One qubit and two modes with tilted and longitudinal coupling

With Pauli matrices X, Y, Z and untruncated oscillators a and b, in units of a's quantum,
H = 1.5Z + a†a + 0.5b†b + (0.5X + 0.25Z)(a + a†) + 0.4Z(b + b†).
Bound the ground energy E from below, by sums of squares and by constraints on the ground state's moments.

Bounds are rounded outwards (lower ones down, upper ones up). Gaps and percentages come from the printed numbers, unless stated otherwise.

H is real. A Ritz state with up to 10 quanta gives E ≤ −1.94197953, which is S ≈ 0.442 below the uncoupled level at −1.500. Dropping the squares A†A with A = 0.5X + 0.25Z + a and 0.5A†A with A = 0.8Z + b leaves −0.6325 + 1.5Z, so E ≥ −2.1325, a gap of 0.43 S.

Any other squares A†A may be dropped too, if what remains acts on the qubit alone. Letting A combine a, a†, b, b† and qubit operators of the same symmetry gives −1.9591, closing 91% of that gap. Further terms in A, the best pair first, with the runners-up in brackets:
Xa and Xa†: −1.9460, 98% closed (in their place, the pair with iYa would reach about −1.9473 and that with iYb −1.9473).
Zb and Zb†: −1.94249, 99.7% closed (in their place, the pair with iYb would reach about −1.94429 and that with iYa −1.94488).

Pruned and rounded, such a certificate is H = R + Σ Qᵢⱼvᵢ†vⱼ, with Q positive semidefinite and given by its lower triangle:
v = (1, iY, Z, b, b†, Xa, Xa†),
Q = [0.801; −0.061, 0.073; 0.75, 0, 1.038; 0.014, 0.016, 0.403, 0.496; −0.014, 0.016, −0.003, 0, 0.004; 0.363, −0.259, 0.184, −0.002, −0.058, 0.965; 0.137, 0.009, 0.184, 0.058, 0.002, 0, 0.035].
Expanding reproduces H's terms with oscillators, here up to adjoints:
Xa: 0.363 + 0.137 = 0.5
Za: 0.259 − 0.009 = 0.25
Zb: 0.403 − 0.003 = 0.4
a†a: 0.965 + 0.035 = 1
b†b: 0.496 + 0.004 = 0.5
b: 0.014 − 0.014 = 0
iYa: 0.184 − 0.184 = 0
iYb: −0.016 + 0.016 = 0
Xab: 0.058 − 0.058 = 0
Xb†a: −0.002 + 0.002 = 0
What remains is R = −1.951, so E ≥ −1.951. This short version closes 95% of the first gap.

Allowing every A that is linear in the oscillators is the same as minimizing ⟨H⟩ over moments of degree 2 with all ⟨A†A⟩ ≥ 0, and gives −1.942021. An eigenstate also has ⟨[H, O]⟩ = 0, which that optimum violates. Of the most violated cases, these four gain most, with shares from unrounded bounds:
[H, Za] = −0.25 − 0.5iY − Za − i(Ya² + Ya†a) has the mean 8.3e-4. Imposed alone, it closes 1.3% of what is left.
[H, iYa] = 0.25X − 0.5Z + 3Xa − iYa + 0.5(Xa² + Xa†a) − Za² − Za†a + 0.8(Xab + Xb†a) has the mean 6.2e-4. Imposed alone, it closes under 1% of what is left.
[H, Xb] = 0.4iY − 0.5Xb + 3iYb + 0.5i(Yab + Ya†b) + 0.8i(Yb² + Yb†b) has the mean −2.2e-4. Imposed alone, it closes under 1% of what is left.
[H, iYb] = 0.4X + 3Xb − 0.5iYb + 0.5(Xab + Xa†b) − Zab − Za†b + 0.8(Xb² + Xb†b) has the mean 2.2e-4. Imposed alone, it closes under 1% of what is left.
A ground state has ⟨O†[H, O]⟩ ≥ 0 as well, since O cannot lower its energy. The cases that limit the fourth moments are
O = a²: ⟨Xa†²a + 0.5Za†²a + 2a†²a²⟩ ≤ 0.
O = ab: ⟨0.4Za†b†a + 0.5Xa†b†b + 0.25Za†b†b + 1.5a†b†ab⟩ ≤ 0.
O = b²: ⟨0.8Zb†²b + b†²b²⟩ ≤ 0.

In the table O runs over the products whose commutator fits the degree, and ⟨Oᵢ†[H, Oⱼ]⟩ is a positive matrix.
constraints | moments | lower bound | gap/S | time
degree 2: squares | 32 | −1.942021 | 9.4e-5 | 10 ms
and [H, O] | 32 | −1.942007 | 6.2e-5 | 10 ms
and O†[H, O] | 32 | −1.942007 | 6.2e-5 | 20 ms
degree 4: squares alone | 145 | −1.942021 | 9.4e-5 | 70 ms
and O†[H, O] for O = a², ab, b² | 145 | −1.9419814 | 4.2e-6 | 60 ms
and [H, O] | 145 | −1.9419807 | 2.6e-6 | 70 ms
and O†[H, O] | 145 | −1.94197954* | 2.3e-8 | 0.1 s
*Proved, but the solver was too inaccurate to tell whether these constraints give more.
Squares of degree 4 alone gain nothing, as their quartic terms cannot cancel. The solver's residuals are bounded with the ground state's ‖aᵏψ‖ ≤ 0.75ᵏ and ‖bᵏψ‖ ≤ 0.8ᵏ, which follow from taking those powers for O. Maximizing ⟨H⟩ under the last row's constraints gives E ≤ −1.9419795 with no trial state.

With ⟨H⟩ held below the Ritz bound, the sixth row encloses these moments of the equal mixture of ground states:
moment | first row's optimum (uncertified) | proved
⟨Z⟩ | −0.977 | [−0.9771, −0.9770]
⟨Xa⟩ | −0.126 | [−0.1261, −0.1260]
⟨Za⟩ | −0.284 | [−0.2840, −0.2839]
⟨Zb⟩ | −0.767 | [−0.7669, −0.7668]
⟨a²⟩ | 0.134 | [0.1339, 0.1340]
⟨a†a⟩ | 0.099 | [0.0994, 0.0995]
⟨b†b⟩ | 0.611 | [0.6111, 0.6112]